Five protons and seven neutrons in the 0g9/2 shell with a quadrupole force: bounds on the lowest I = 1, T = 1 level

Five protons and seven neutrons occupy one j = 9/2 orbit, a finite basis of 20 states. In MeV,
H = −n₀ − 0.88 n₁ − 0.65 n₂ − 0.35 n₃ − 0.02 n₄ + 0.29 n₅ + 0.48 n₆ + 0.48 n₇ + 0.18 n₈ − 0.55 n₉,
where n_J counts the pairs of angular momentum J = 0, …, 9 (isospin 1 for even J, 0 for odd). The pair energies are those of a pure quadrupole–quadrupole attraction, rounded. Bound E, the lowest of the 39 levels with total spin I = 1 and isospin T = 1.

Bounds are rounded outwards (lower ones down, upper ones up), and the certificate's collected terms down. Gaps and percentages come from the printed numbers.

⟨H⟩ depends only on the mean n_J ≥ 0, so minimizing it under any conditions that every state obeys bounds E from below. There are 12·11/2 = 66 pairs, so E ≥ 66·(−1) = −66. Written as a sum over pairs, T² fixes Y = n₀ + n₂ + n₄ + n₆ + n₈ at T(T + 1)/2 + 3·12·10/8 = 46. Likewise I² fixes X = 2 n₁ + 6 n₂ + 12 n₃ + 20 n₄ + 30 n₅ + 42 n₆ + 56 n₇ + 72 n₈ + 90 n₉ at I(I + 1) + 12·10·j(j + 1) = 2 + 2970 = 2972. These sum rules give −37.80, at n₀ = 535/18, n₈ = 293/18 and n₉ = 20.

The square of the rank-k multipole operator (k = 2, …, 9) can't be negative. Recoupled into pairs, it is G_k = 12 + 2 Σ R_k(J) n_J ≥ 0, with R_k(J) = −10(−1)^J{9/2 9/2 J; 9/2 9/2 k} (a 6j symbol). The isovector one (k ≥ 1) is G′_k = 36 + 2 (Σ_(J even) − 3 Σ_(J odd)) R_k(J) n_J ≥ 0. The eight holes form pairs too. In a channel of w = 2J + 1 (singlet) or 3(2J + 1) (triplet) states, reordering the operators counts h_J = n_J + w(1 − 2·12/20) ≥ 0 of them, so n₀ ≥ 3/5, n₁ ≥ 3/5, n₂ ≥ 3, n₃ ≥ 7/5, n₄ ≥ 27/5, n₅ ≥ 11/5, n₆ ≥ 39/5, n₇ ≥ 3, n₈ ≥ 51/5 and n₉ ≥ 19/5. The SO(5) quasi-spin Casimir gives n₀ = [(12 − v)(14 − v)/4 + t(t + 1) − 2]/10 at seniority v and reduced isospin t. State counting allows (v, t) = (2, 0), (4, 1), (6, 2), (6, 1), (6, 0) and (8, 1), with n₀ = 14/5, 2, 8/5, 6/5, 1 and 3/5, so n₀ ≤ 14/5.

Of these 28 inequalities the minimum violates 17. Each step imposes the violated one that raises the bound most. Only the closest runners-up are named, and bounds come from the unrounded minima.
1. G₉ = 12 − (92378 n₀ − 75582 n₁ + 50388 n₂ − 27132 n₃ + 11628 n₄ − 3876 n₅ + 969 n₆ − 171 n₇ + 19 n₈ − n₉)/46189 is −47.5 there. Imposing G₉ ≥ 0 gives E ≥ −24.86, at n₀ ≈ 15.51, n₁ ≈ 11.63, n₈ ≈ 30.49 and n₉ ≈ 8.37. In its place, G₃ (which was −52) would give −26.12, G′₃ (which was −75) would give −26.81 and G′₁ (which was −107) would give −29.44.
2. G′₉ = 36 − (92378 n₀ + 226746 n₁ + 50388 n₂ + 81396 n₃ + 11628 n₄ + 11628 n₅ + 969 n₆ + 513 n₇ + 19 n₈ + 3 n₉)/46189 is −52.1 there. Imposing G′₉ ≥ 0 gives E ≥ −17.79, at n₁ ≈ 3.67, n₂ ≈ 11.92, n₄ ≈ 19.82, n₈ ≈ 14.26 and n₉ ≈ 16.33. In its place, G′₂ (which was −33) would give −18.57, G₃ (which was −62) would give −19.23 and n₆ ≥ 39/5 would give −20.42.
3. G′₂ = 36 + (66 n₀ − 174 n₁ + 43 n₂ − 69 n₃ + n₄ + 57 n₅ − 32 n₆ + 96 n₇ − 12 n₈ − 108 n₉)/33 is −25.8 there. Imposing G′₂ ≥ 0 gives E ≥ −13.45, at n₁ ≈ 3.66, n₂ ≈ 12.81, n₄ ≈ 15.98, n₇ ≈ 4.18, n₈ ≈ 17.22 and n₉ ≈ 12.16. In its place, n₇ ≥ 3 would give −14.68.
4. Imposing n₆ ≥ 39/5 gives E ≥ −10.09, at n₁ ≈ 3.66, n₂ ≈ 14.24, n₄ ≈ 9.13, n₆ = 39/5, n₇ ≈ 5.00, n₈ ≈ 14.83 and n₉ ≈ 11.35. In its place, G₄ (which was −6.0) would give −11.99.
5. G₃ = 12 − (6006 n₀ + 4550 n₁ + 2093 n₂ − 555 n₃ − 2429 n₄ − 2709 n₅ − 1120 n₆ + 1568 n₇ + 2940 n₈ − 1764 n₉)/3003 is −3.6 there. Imposing G₃ ≥ 0 gives E ≥ −9.52, at n₁ ≈ 3.30, n₂ ≈ 13.30, n₄ ≈ 10.91, n₆ = 39/5, n₇ ≈ 5.02, n₈ ≈ 14.00 and n₉ ≈ 11.68. In its place, n₀ ≥ 3/5 would give −9.82.
6. G′₁ = 36 − (198 n₀ − 570 n₁ + 174 n₂ − 450 n₃ + 118 n₄ − 234 n₅ + 30 n₆ + 78 n₇ − 90 n₈ + 486 n₉)/99 is −32.3 there. Imposing G′₁ ≥ 0 gives E ≥ −9.19, at n₁ ≈ 2.29, n₂ ≈ 14.25, n₃ ≈ 1.66, n₄ ≈ 5.86, n₅ ≈ 5.49, n₆ = 39/5, n₈ ≈ 18.09 and n₉ ≈ 10.55. In its place, n₃ ≥ 7/5 would give −9.28.
7. Imposing n₇ ≥ 3 gives E ≥ −8.16, at n₁ ≈ 0.166, n₂ ≈ 12.87, n₃ ≈ 6.98, n₄ ≈ 7.61, n₆ = 39/5, n₇ = 3, n₈ ≈ 17.72 and n₉ ≈ 9.85. In its place, G′₃ (which was −8.0) would give −8.44.
8. Imposing n₅ ≥ 11/5 gives E ≥ −7.22, at n₁ ≈ 2.4462, n₂ ≈ 11.6709, n₃ ≈ 2.7146, n₄ ≈ 9.1292, n₅ = 11/5, n₆ = 39/5, n₇ = 3, n₈ ≈ 17.3999 and n₉ ≈ 9.6393. In its place, G₄ (which was −4.6) would give −7.59.
9. Imposing n₀ ≥ 3/5 gives E ≥ −7.16, at n₀ = 3/5, n₁ ≈ 2.413, n₂ ≈ 10.642, n₃ ≈ 2.751, n₄ ≈ 9.604, n₅ = 11/5, n₆ = 39/5, n₇ = 3, n₈ ≈ 17.354 and n₉ ≈ 9.635. In its place, G₈ (which was −0.020) would give −7.22.
Now all 28 hold, and G₉ and G′₉ are no longer tight. For a certificate, subtract the conditions with rounded multipliers, collect terms, and give all 66 pairs the lowest coefficient:
H ≥ H − 0.018071 G′₂ − 0.33412 h₆ − 0.30055 G₃ − 0.11235 G′₁ − 1.1211 h₇ − 0.42457 h₅ − 0.11492 h₀ − 0.67051 (Y − 46) − 0.009777 (X − 2972)
≥ 58.5713 − 0.9958 n₀ − 0.9958 n₁ − 0.9958 n₂ − 0.9958 n₃ − 0.9958 n₄ − 0.9958 n₅ − 0.9958 n₆ − 0.9958 n₇ − 0.9958 n₈ − 0.9958 n₉
≥ 58.5713 − 66·0.9958 ≥ −7.16.
Leaving out one group at a time, the linear program falls to −9.47 without the odd-rank G_k, to −9.46 without the hole pairs and to −8.77 without the G′_k, and can spare seniority or the even-rank G_k.

Trial states in this sector bound E from above. The best I = 1, T = 1 vector in 1,790 determinants (0.2 s), with n_J ≈ 1.40, 1.76, 7.72, 2.82, 9.54, 3.37, 10.68, 4.01, 16.66, 8.04, gives E ≤ −2.53. (A state of greatest G₂ does as well, to two decimals.) The best vector's excess of 4.63 MeV over −7.16 comes from the certificate's terms (multiplier times value in the unrounded state), led by 1.1211·1.01 for h₇ (24%), 0.33412·2.88 for h₆ (21%), 0.11235·8.44 for G′₁ (20%), 0.30055·2.73 for G₃ (18%) and 0.42457·1.17 for h₅ (11%).

For O of the form a†a†a† (T1) or a†a†a (T2), the three-body terms of O†O + OO† ≥ 0 cancel, which leaves 49 matrix conditions on the n_J, of size ≤ 10. Step 9 violates 28, above all T2 at rank 3/2 and isospin 1/2. That one implies 40 n₀ − 2 n₁ − 7 n₂ − 4 n₃ − 3 n₄ + 36 n₅ + 77 n₆ + 7 n₇ − 61 n₈ + 30 n₉ ≥ 0, where step 9 has −164, and this cut alone gives −6.75. With all 49, a minimum (uncertified) has n_J ≈ 2.08, 1.65, 7.54, 3.05, 9.94, 2.91, 9.77, 3.67, 16.68, 8.71.
conditions | E ≥ | gap | time
sum rules | −37.80 | 625% | <1 ms
linear program | −7.16 | 82% | 5 ms
+ T1 | −5.61 | 55% | 40 ms
+ T2 | −4.20 | 30% | 90 ms
Gaps to the upper bound are shares of the 5.64 MeV of binding below 3.11, the mean energy of all T = 1 states. So −4.20 ≤ E ≤ −2.53 MeV, with the lower bound from the T2 row, whose own certificate isn't printed.

Nearby spins have these numbers of levels, two lower bounds and upper bound.
I | levels | linear program | + T1, T2 | E ≤
0 | 8 | −7.17 | −4.22 | 0.49
1 | 39 | −7.16 | −4.20 | −2.53
2 | 53 | −7.12 | −4.16 | −2.49
3 | 79 | −7.06 | −4.09 | −2.33
4 | 86 | −6.98 | −3.99 | −2.26
5 | 103 | −6.88 | −3.87 | −2.02
6 | 102 | −6.76 | −3.73 | −2.45
7 | 109 | −6.63 | −3.54 | −2.18
The lowest T = 1 level lies at or below −2.53. Run on all 24 possible spins, listed or not, the linear program leaves I ≤ 19 for it, the least bound among the rest being −2.09 at I = 20. Adding T1 and T2 leaves I ≤ 10, the least bound among the rest being −2.43 at I = 11.